9 repelling beads joined by 8 springs into a tree

Classical beads a to i move in three dimensions. Each of the springs ab, bc, cd, ci, de, dh, ef, eg has the energy r²/2, and each of the 36 pairs of beads adds 1/r, r being their distance. Springs can cross. Enclose the lowest energy E₀.

Bounds are rounded outwards (lower ones down, upper ones up), the best c down, and energies in other dimensions up. Unless stated otherwise, gaps come from the printed bounds, and shares of the gap are rounded so that they add up.

For any w > 0, 1/r ≥ m(w) − wr²/2 with m = (3/2)w^(1/3), and equality at w = 1/r³. Giving each pair a weight w leaves Σ m(w) plus a quadratic form in the positions, with the matrix Ω = L − L(w), where L is the springs' graph Laplacian and L(w) that of the weights. So Ω ⪰ 0 proves E₀ ≥ Σ m(w).

Equal weights. The degrees are 1, 2, 3, 3, 3, 1, 1, 1, 1, and det(λ − L) = λ(λ − 1)(λ⁷ − 15λ⁶ + 87λ⁵ − 247λ⁴ + 359λ³ − 257λ² + 83λ − 9). Its lowest nonzero root, 0.2118, must cover the eigenvalue 9w of L(w), so w = 0.02353 (rounded down) and E₀ ≥ 15.47.

Paths. There are 8, 10, 10, 6, 2 pairs at graph distances D = 1, 2, 3, 4, 5. Try w = c/D³. By Cauchy–Schwarz a pair's r² is at most D times the sum of r² along a shortest path, so it loads each spring there by c/D², shared equally among such paths. The loads, divided by c, are
cd: 1 + 4/4 + 7/9 + 6/16 + 2/25 = 3.2328
de: 1 + 4/4 + 6/9 + 5/16 + 2/25 = 3.0592
bc: 1 + 3/4 + 4/9 + 4/16 + 2/25 = 2.5244
dh: 1 + 2/4 + 4/9 + 1/16 = 2.0069
ci: 1 + 2/4 + 3/9 + 2/16 = 1.9583
ef eg: 1 + 2/4 + 2/9 + 2/16 + 1/25 = 1.8872
ab: 1 + 1/4 + 2/9 + 2/16 + 2/25 = 1.6772
Loads up to 1 keep Ω ⪰ 0, so c ≈ 0.3093. The unrounded c gives m ≈ 1.0145, 0.5072, 0.3382, 0.2536, 0.2029 and E₀ ≥ 18.49. Testing Ω directly allows c = 0.4078, for 20.28.

Free weights. E is convex in the Gram matrix of the beads, so its minimum in 8 dimensions is easy to find, and its unrounded distances give the best w, here rounded down.
pairs | D | r | w | m | r in 3D
ab | 1 | 1.168 | 0.627 | 1.2838 | 1.17
bc | 1 | 1.424 | 0.346 | 1.0531 | 1.42
cd | 1 | 1.633 | 0.229 | 0.9177 | 1.63
ci | 1 | 1.221 | 0.55 | 1.2290 | 1.22
de | 1 | 1.591 | 0.248 | 0.9424 | 1.59
dh | 1 | 1.219 | 0.551 | 1.2297 | 1.22
ef eg | 1 | 1.233 | 0.533 | 1.2162 | 1.23
ac | 2 | 2.592 | 0.0574 | 0.5786 | 2.59
bd | 2 | 2.893 | 0.0412 | 0.5181 | 2.90
bi | 2 | 2.011 | 0.123 | 0.7460 | 2.01
ce | 2 | 3.082 | 0.0341 | 0.4864 | 3.08
ch | 2 | 2.339 | 0.0781 | 0.6412 | 2.34
df dg | 2 | 2.591 | 0.0574 | 0.5786 | 2.59
di | 2 | 2.468 | 0.0665 | 0.6077 | 2.47
eh | 2 | 2.236 | 0.0893 | 0.6705 | 2.24
fg | 2 | 1.808 | 0.169 | 0.8293 | 1.80
ad | 3 | 4.024 | 0.0153 | 0.3724 | 4.03
ai | 3 | 3.003 | 0.0369 | 0.4994 | 3.00
be | 3 | 4.305 | 0.0125 | 0.3481 | 4.31
bh | 3 | 3.416 | 0.025 | 0.4386 | 3.41
cf cg | 3 | 3.998 | 0.0156 | 0.3748 | 4.00
ei | 3 | 3.757 | 0.0188 | 0.3989 | 3.75
fh gh | 3 | 3.108 | 0.0333 | 0.4826 | 3.10–3.12
hi | 3 | 3.130 | 0.0326 | 0.4792 | 3.14
ae | 4 | 5.400 | 0.00634 | 0.2776 | 5.41
ah | 4 | 4.463 | 0.0112 | 0.3356 | 4.46
bf bg | 4 | 5.176 | 0.00721 | 0.2898 | 5.04–5.33
fi gi | 4 | 4.609 | 0.0102 | 0.3253 | 4.40–4.80
af ag | 5 | 6.239 | 0.00411 | 0.2403 | 6.03–6.47
Ω has the diagonal 0.238, 0.811, 1.674, 1.734, 1.525, 0.17, 0.17, 0.146, 0.152, and exact elimination finds only the positive pivots 0.238, 0.225, 0.250, 0.216, 0.136, 0.0007, 0.0005, 0.0002. So E₀ ≥ 21.898. Weights of 14 digits (<0.01 s) give 21.9075, and with the best of 150 descents in 3D,
21.9075 ≤ E₀ ≤ 21.9099.

Relative to the upper bound, the gap is 29% with equal weights, 16% with paths, 7.4% with the best c and 0.011% with free weights. The relaxed optimum spans 4 dimensions (numerically), with Σx² = 39.8, 3.28, 3.11, 1.63 along its principal axes. The trial has Σx² = 39.9, 4.69, 3.24. Of the gap, from unrounded values, 0.2% is the quadratic form Ω, and the tangents lose 99.8%, led by the rows of fi (53.4%), af (24.7%) and bf (20.4%). The best energies found in 1D (24.3174) and in 2D (21.9417) obey the same bound.